A strict-correlation bound on the ground state of four electrons hopping on 6 sites of a triangular lattice

A finite lattice model has four spin-½ electrons, at most two per site. Along two unit vectors at 60°, the sites are A (0,0), B (1,0), C (0,1), D (1,1), E (1,2), F (0,3):

  A B
   C D
      E
     F

The softened Coulomb pair energy 200/√(r² + 1) is rounded to w = 141, 100, 89, 71, 63 at squared distances r² = 1, 3, 4, 7, 9. A pair on one site has w = 200. An attraction −w to C (−200 on the site itself) gives the rounded site energies v = A −141, B −141, C −200, D −141, E −100, F −89. With n_i counting the particles on site i, the Hamiltonian is Ĥ = T + Σ v_i n_i + W, where W is the total repulsion and T hops with amplitude −t = −20 along the bonds AB, AC, BC, BD, CD, DE, EF. E₀ is its lowest eigenvalue.

Bounds are rounded outwards (lower ones down, upper ones up). Gaps come from the printed numbers.

The pair energies are
    A   B   C   D   E   F
A 200 141 141 100  71  63
B     200 141 141  89  71
C         200 141 100  89
D             200 141 100
E                 200 141
F                     200

Upper bounds. Without hopping, the best configuration (list of occupied sites) is ACDF, with repulsion 141 + 100 + 63 + 141 + 89 + 100 = 634 and site energy −571, so E₀ ≤ 63. A trial vector from diagonalizing 225 states of least |S_z| gives E₀ ≤ −23.56, with ⟨n⟩ = A 0.87, B 0.39, C 0.82, D 0.51, E 0.51, F 0.90. Gaps are relative to the 86.56 that hopping gains.

Lower bounds. For any potential u, Ĥ = (T + Σ (v_i + u_i) n_i) + (W − Σ u_i n_i). The first part describes free fermions, and is at least the sum of its lowest filled levels, which are rounded down here. The second is classical, and is at least its minimum over the 90 configurations.
1. Take u = 0. The filled levels sum to −2·222.60 − 2·150.32 = −745.84. The classical minimum is 576, at ABEF. So E₀ ≥ −169.84 (gap 169%).
2. Take u = −v, which leaves bare hopping. The filled levels sum to −2·53.11 − 2·24.22 = −154.66. The classical minimum is 634 − 571 = 63, at ACDF. So E₀ ≥ −91.66 (gap 79%).
3. Take the mean field of the trial occupations, Σ_{j≠i} w_ij ⟨n_j⟩ + 100⟨n_i⟩, rounded and shifted: u = (34, 90, 95, 103, 60, 0). The filled levels sum to −2·139.66 − 2·97.23 = −473.78. The classical minimum is 631 − 245 = 386, at BCEF. So E₀ ≥ −87.78 (gap 74%).
4. Maximize over u, which is Kohn–Sham theory with the strictly correlated functional, and round: u = (38, 64, 93, 67, 38, 0). The filled levels sum to −2·145.78 − 2·103.35 = −498.26. The classical minimum is 576 − 140 = 436, at ABEF (tied with ACDF, ACEF and BCEF). So E₀ ≥ −62.26 (gap 45%).

Before u is rounded, mixtures of the free ground states and of the classical minima share one density, A 0.76, B 0.38, C 0.86, D 0.46, E 0.54, F 1.00 (uncertified). The determinant of the filled levels is itself a trial state, with energy at most 1.3. The gap of 38.70 has two sources: the trial vector lies 14.01 above step 4's sum of levels and 24.69 above its classical minimum. Eight of the vector's likeliest configurations are
configuration | repulsion W | Σu | W − Σu above its minimum | probability
ACDF | 141 + 100 + 63 + 141 + 89 + 100 = 634 | 198 | 0 | 0.206
ACEF | 141 + 71 + 63 + 100 + 89 + 141 = 605 | 169 | 0 | 0.138
ABDF | 141 + 100 + 63 + 141 + 71 + 100 = 616 | 169 | 11 | 0.070
BCEF | 141 + 89 + 71 + 100 + 89 + 141 = 631 | 195 | 0 | 0.061
ABEF | 141 + 71 + 63 + 89 + 71 + 141 = 576 | 140 | 0 | 0.057
ABCF | 141 + 141 + 63 + 141 + 71 + 89 = 646 | 195 | 15 | 0.054
BCDF | 141 + 141 + 71 + 141 + 89 + 100 = 683 | 224 | 23 | 0.039
AADF | 200 + 100 + 63 + 100 + 63 + 100 = 626 | 143 | 47 | 0.036

Changing the hopping, with u optimized anew and each gap relative to that hopping's gain:
t | E₀ ≥, with u = 0 | E₀ ≥, best u | E₀ ≤ | gap
3 | −114.7 | 49.56 | 59.70 | 307%
8 | −129.5 | 19.75 | 42.87 | 115%
20 | −169.9 | −62.26 | −23.56 | 45%
30 | −223.5 | −133.96 | −90.62 | 28%
80 | −582.4 | −505.54 | −459.49 | 8.8%
300 | −2273.2 | −2197.06 | −2149.60 | 2.1%